Cutting a sawtooth ring of 8 triangles into fragments: lower bounds in the extended Hubbard model

The 16 sites have one orbital each, and the 24 bonds are 1–2–…–8, 1–8, 1–9, 1–10, 2–9, 2–11, 3–11, 3–12, 4–12, 4–13, 5–13, 5–14, 6–14, 6–15, 7–15, 7–16, 8–10 and 8–16. The Hamiltonian is H = −t Σ hᵢⱼ + U Σ nᵢ↑nᵢ↓ + V Σ (nᵢ − 1)(nⱼ − 1), where hᵢⱼ = Σσ (c†ᵢσ cⱼσ + h.c.) hops along a bond. Here t = 1, U = 8 and V = 1.5 on the bonds, so energies are in units of t.

We bound E₀, the lowest energy of this finite lattice model with 15 electrons, using interacting pieces of at most five sites.

Bounds are rounded outwards (lower ones down, upper ones up). Gaps and percentages come from the printed numbers.

From above, the best determinant found gives −7.354 and a matrix-product state of bond dimension 200 gives E₀ ≤ −10.377, with a hopping energy of −16.4. For a lower bound, put xᵢ = nᵢ − 1 and qᵢ = xᵢ²/2. Since Σxᵢ = −1, the on-site terms equal 8Σqᵢ − 4, and any multiple μ(Σxᵢ + 1) can be subtracted. If H is cut into pieces, E₀ is at least the sum of their lowest eigenvalues, each taken over all electron numbers N and spins S (Anderson's bound).

Start with the stars (a site and its neighbours). A piece that lies inside a larger one is dropped. Each term is shared equally among those of the eight pieces that contain it. Here μ = −0.6, which leaves a constant of −3.4. Like pieces share a row.

piece | how many | N, S | energy ≥
−0.5(h₁₂ + h₁₉ + h₂₃ + h₂₉ + h₂,₁₁ + h₃,₁₁) + (8/3)(q₁ + q₂ + q₃) + 4(q₉ + q₁₁) + 0.2(x₁ + x₂ + x₃) + 0.3(x₉ + x₁₁) + 0.75(x₁x₂ + x₁x₉ + x₂x₃ + x₂x₉ + x₂x₁₁ + x₃x₁₁) | 8 | 5, 1/2 | −1.158

So E₀ ≥ −3.4 − 8×1.158 = −12.664. The pieces' ground states disagree: ⟨h₁₉⟩ is 0.27 in {1, 2, 8, 9, 10} but 0.77 in {1, 2, 3, 9, 11} (the symmetry-averaged trial state has 0.77), and ⟨q₁⟩ is 0.087 in {1, 2, 3, 9, 11} but 0.117 in {1, 2, 8, 9, 10} (the trial state has 0.110). Moving a little of a term to the piece where it contributes the higher energy raises the sum.

The next table tunes the shares, then adds a free-electron piece that spans the whole graph (its minimum is −Σ|one-electron levels|), and then lets overlapping pieces trade terms Sᵢ·Sⱼ, xᵢxⱼ and longer hops that cancel in the sum. Each entry has its own tuned μ.

pieces | how many | sites in each | equal | tuned | free piece | trades | gap/hopping energy | seconds
bonds | 24 | 2 | −38.12 | −36.38 | −22.20 | −22.20 | 72% | 0.1
stars | 8 | 5 | −12.47 | −11.53 | −11.53 | −11.53 | 7.0% | 0.6
connected triples | 40 | 3 | −22.62 | −13.97 | −13.92 | −13.90 | 21% | 0.8
triangles | 8 | 3 | −14.32 | −14.32 | −13.92 | −13.92 | 22% | 0.2
connected sets of four | 64 | 4 | −20.64 | −12.98 | −12.98 | −12.87 | 15% | 2.3

For the stars, the three steps remove 45%, 0% and 0% of the equal shares' gap.

Here is a whole certificate on the stars, with the shares from the column “tuned” rounded. Here μ = −0.95, which leaves a constant of −3.05. Copies are images under the symmetries of H. A piece's slack is its mean in the symmetry-averaged trial state less its bound.

piece | copies | N, S | energy ≥ | slack
−0.5(h₁₂ + h₂₃) − 0.35(h₁₉ + h₃,₁₁) − 0.65(h₂₉ + h₂,₁₁) + 1.15(q₁ + q₃) + 5.7q₂ + 4(q₉ + q₁₁) + 0.1(x₁ + x₃) + 0.75x₂ + 0.475(x₉ + x₁₁) + 0.75(x₁x₂ + x₂x₃) + 0.45(x₁x₉ + x₃x₁₁) + 1.05(x₂x₉ + x₂x₁₁) | 8 | 4, 0 | −1.070 | 0.154

So E₀ ≥ −3.05 − 8×1.070 = −11.610. The best entry in the table of all the cuts gives −11.53 ≤ E₀ ≤ −10.377.